Exactly solvable pieces for the spin-1/2 Heisenberg model on the square-octagon lattice with centred squares, J = (1, 1, 1)

Spins 1/2 sit on the infinite square-octagon lattice with centred squares. Its 2D cell has five sites (A1 to A4, B), and A3(0,−1) is A3 shifted by (0,−1) cells. Each cell's ten bonds form three symmetry classes:
class 1, J₁ = 1: A1–A2, A1–A4, A2–A3, A3–A4 (making squares)
class 2, J₂ = 1: A1–A3(0,−1), A2–A4(1,0) (making dimers)
class 3, J₃ = 1: A1–B, A2–B, A3–B, A4–B (spokes, making four-arm stars)
H = Σ J Sᵢ·Sⱼ counts each bond once, with ħ = 1. Bound the ground-state energy per site, e.

Decimal bounds are rounded outwards (lower ones down, upper ones up). Gaps and percentages come from the printed numbers.

Let cₖ be the mean of ⟨S·S⟩ over class k. The classes have 4/5, 2/5 and 4/5 bonds per site, so e = (4/5)c₁ + (2/5)c₂ + (4/5)c₃. An operator inequality on a small piece, averaged over its symmetry copies, constrains c₁, c₂ and c₃ in any state. Minimizing e under such constraints gives a lower bound. A piece's sites are numbered as listed, and a sum of spins shares its letter with its quantum number.

Single bonds allow −3/4 ≤ c₁, c₂, c₃ ≤ 1/4, so e ≥ −3/2, with the optimum c = (−3/4, −3/4, −3/4).

Stars.
(a) On the four-arm star {B, A1, A2, A3, A4}, K = S₂+S₃+S₄+S₅ and T = S₁+K give S₁·K = (1/2)T(T+1) − (1/2)K(K+1) − 3/8, with minimum −3/2 at (K, T) = (2, 3/2) (next −1 at (1, 1/2), then 0 at (0, 1/2)). Its four bonds of class 3 give 4c₃ ≥ −3/2, which the last optimum's −3 violates.
(b) The four-arm star {A1, A2, A4, B, A3(0,−1)} has the levels of (a). Its bonds 1–2, 1–3 (class 1), 1–5 (class 2) and 1–4 (class 3) give 2c₁ + c₂ + c₃ ≥ −3/2, which the last optimum's −3 violates.
By (a) and (b), e = (1/10)(4c₃) + (2/5)(2c₁ + c₂ + c₃) ≥ −3/20 − 3/5 = −3/4, now at c = (−7/16, −1/4, −3/8).

Simplices.
(c) On the triangle {A1, A4, B}, T = S₁+S₂+S₃ gives S₁·S₂ + S₁·S₃ + S₂·S₃ = (1/2)T(T+1) − 9/8, with minimum −3/4 at T = 1/2 (next 3/4 at 3/2). Its bonds 1–2 (class 1) and 1–3, 2–3 (class 3) give c₁ + 2c₃ ≥ −3/4, which the last optimum's −19/16 violates.
By c₂ ≥ −3/4, (b) and (c), e = (2/15)c₂ + (4/15)(2c₁ + c₂ + c₃) + (4/15)(c₁ + 2c₃) ≥ −1/10 − 2/5 − 1/5 = −7/10, now at c = (−1/4, −3/4, −1/4).

Complete multipartite pieces gain nothing, as c = (−1/4, −3/4, −1/4) still satisfies all 3 inequalities kept for these pieces, which aren't listed here.

Pieces with weighted inner bonds.
(d) On the tailed triangle {A1, A3(0,−1), A2, B}, K = S₃+S₄, L = S₂+K and T = S₁+L give 2S₁·L + S₃·S₄ = T(T+1) − L(L+1) + (1/2)K(K+1) − 3/2, with minimum −9/4 at (K, L, T) = (0, 1/2, 0) and (1, 3/2, 1) (next −5/4 at (1, 1/2, 0)). Its bonds 1–3 (class 1), 1–2 (class 2) and 1–4, 3–4 (class 3), counted with their weights, give 2c₁ + 2c₂ + 3c₃ ≥ −9/4, which the last optimum's −11/4 violates.
(e) On the bow tie {B, A1, A4, A2, A3}, K = S₂+S₃, L = S₄+S₅, M = K+L and T = S₁+M give 2S₁·M + S₄·S₅ + S₂·S₃ = T(T+1) − M(M+1) + (1/2)L(L+1) + (1/2)K(K+1) − 9/4, with minimum −5/2 at (K, L, M, T) = (0, 1, 1, 1/2) and (1, 1, 2, 3/2) (next −3/2 at (0, 0, 0, 1/2) and (1, 1, 1, 1/2)), up to swapping like groups of sites. Its bonds 2–3, 4–5 (class 1) and 1–2, 1–3, 1–4, 1–5 (class 3), counted with their weights, give 2c₁ + 8c₃ ≥ −5/2, which the last optimum's −5/2 just meets.
(f) On the 5-site piece {A1, A3(0,−1), B, A2, A4}, K = S₄+S₅, L = S₃+K, M = S₂+L and T = S₁+M give 3S₁·M + S₃·K = (3/2)T(T+1) − (3/2)M(M+1) + (1/2)L(L+1) − (1/2)K(K+1) − 3/2, with minimum −4 at (K, L, M, T) = (1, 1/2, 1, 1/2) and (1, 3/2, 2, 3/2) (next −3 at (0, 1/2, 1, 1/2)). Its bonds 1–4, 1–5 (class 1), 1–2 (class 2) and 1–3, 3–4, 3–5 (class 3), counted with their weights, give 6c₁ + 3c₂ + 5c₃ ≥ −4, which the last optimum's −5 violates.
By (d), (e) and (f), e = (2/115)(2c₁ + 2c₂ + 3c₃) + (2/115)(2c₁ + 8c₃) + (14/115)(6c₁ + 3c₂ + 5c₃) ≥ −9/230 − 1/23 − 56/115 = −131/230, now at c = (−15/92, −51/92, −25/92).

Trial states give upper bounds.
Point the spins in a plane, with A1 at 0°, A2 at 150°, A3 at 0°, A4 at 150°, B at 255°, and turn them by 180° and 180° per cell along the two axes. Then c₁ = (1/4)cos 150°, c₂ = (1/4)cos 180° and c₃ = (1/4)cos 105°, so e ≤ −0.3249.
Put A2 and A4 down and A1, A3 and B up, reversing with each step along the first or second axis. Then 4 of 4, 2 of 2 and 2 of 4 bonds are antiparallel, so c = (−1/4, −1/4, 0) and e ≤ −3/10 = −0.3.
On each antiparallel bond, with i up and j down, now apply exp(−2iθ SˣᵢSʸⱼ), and write s = sin θ, u = cos θ. These gates commute, and a partner of spin S shortens a site's mean spin by u^(2S). Summing 2S over a site's partners gives m = 3 (A1, A3), 4 (A2, A4) and 2 (B). With g = uᵐ⁻¹, a gated bond's ⟨S·S⟩ is multiplied by gᵢgⱼ + s(gᵢ + gⱼ), and any other's by u^(2S) for each partner that its ends don't share:
  c₁ = −(1/4)u⁵ − (1/4)su² − (1/4)su³
  c₂ = −(1/8)u⁴ − (1/8)u⁶ − (1/4)su² − (1/4)su³
  c₃ = (1/8)u − (1/8)u⁴ − (1/8)su − (1/8)su³
At s = 0.33, c ≈ (−0.3303, −0.3306, −0.0549) and e ≤ −0.4404.
Or isolate the braced squares {A1, B, A2, A4} and {A3(0,1), B(0,1), A2(0,1), A4(0,1)} and the bond {A3, A1(0,1)}, repeated by (1,1) and (1,−1). Rotation-averaged ground states make all other bonds vanish. On {A1, B, A2, A4}, K = S₃+S₄ and T = S₁+S₂+K give S₁·S₂ + S₁·K + S₂·K = (1/2)T(T+1) − (1/2)K(K+1) − 3/4, with minimum −7/4 at (K, T) = (1, 0). So e ≤ (−2 × 7/4 − 3/4)/10 = −17/40 = −0.425.

Each row keeps the pieces above it, except in the last column. Gaps run from the exact fractions above to the −0.4404 of the gated state, relative to its magnitude.
pieces added | inequalities kept for these pieces (the strongest for each left side) | e ≥ | gap | e ≥ from these and single bonds
single bonds | 6 | −1.5000 | 241% | −1.5000
stars | 9 | −0.7500 | 70% | −0.7500
simplices | 1 | −0.7000 | 59% | −0.9000
complete multipartite pieces | 3 | −0.7000 | 59% | −0.7000
pieces with weighted inner bonds | 20 | −0.5696 | 29% | −0.5696
The last column also rests on:
  4c₁ + 4c₃ ≥ −2, from equal weights on the square pyramid {B, A1, A3, A2, A4}
  for simplices, e = (2/5)c₁ + (2/5)c₂ + (2/5)(c₁ + 2c₃) ≥ −3/10 − 3/10 − 3/10 = −9/10
  for complete multipartite pieces, e = (2/5)c₂ + (1/5)(4c₁ + 4c₃) ≥ −3/10 − 2/5 = −7/10
Of the inequalities kept in all rows together, 26 aren't printed above, as no bound in the table needs them.

So −0.5696 ≤ e ≤ −0.4404. The gated state leaves slack 0.7635 in (d), 1.4002 in (e) and 0.7519 in (f). Multiplied by 2/115, 2/115 and 14/115, that is 10%, 19% and 71% of the gap of 0.1292. With e ≤ −0.4404, single bonds and the lettered inequalities force c₁ ≤ 0.183; c₃ ≥ −0.359.

Varying J₂ alone also uses:
  4c₁ + 4c₃ ≥ −2, as above
The bound is then a broken line:
J₂ | optimal c | e ≥
0 to 18/19 | (−1/4, −5/12, −1/4) | −2/5 − (1/6)J₂
18/19 to 5/4 | (−15/92, −51/92, −25/92) | −8/23 − (51/230)J₂
5/4 to 2 | (−3/16, −3/4, −1/8) | −1/4 − (3/10)J₂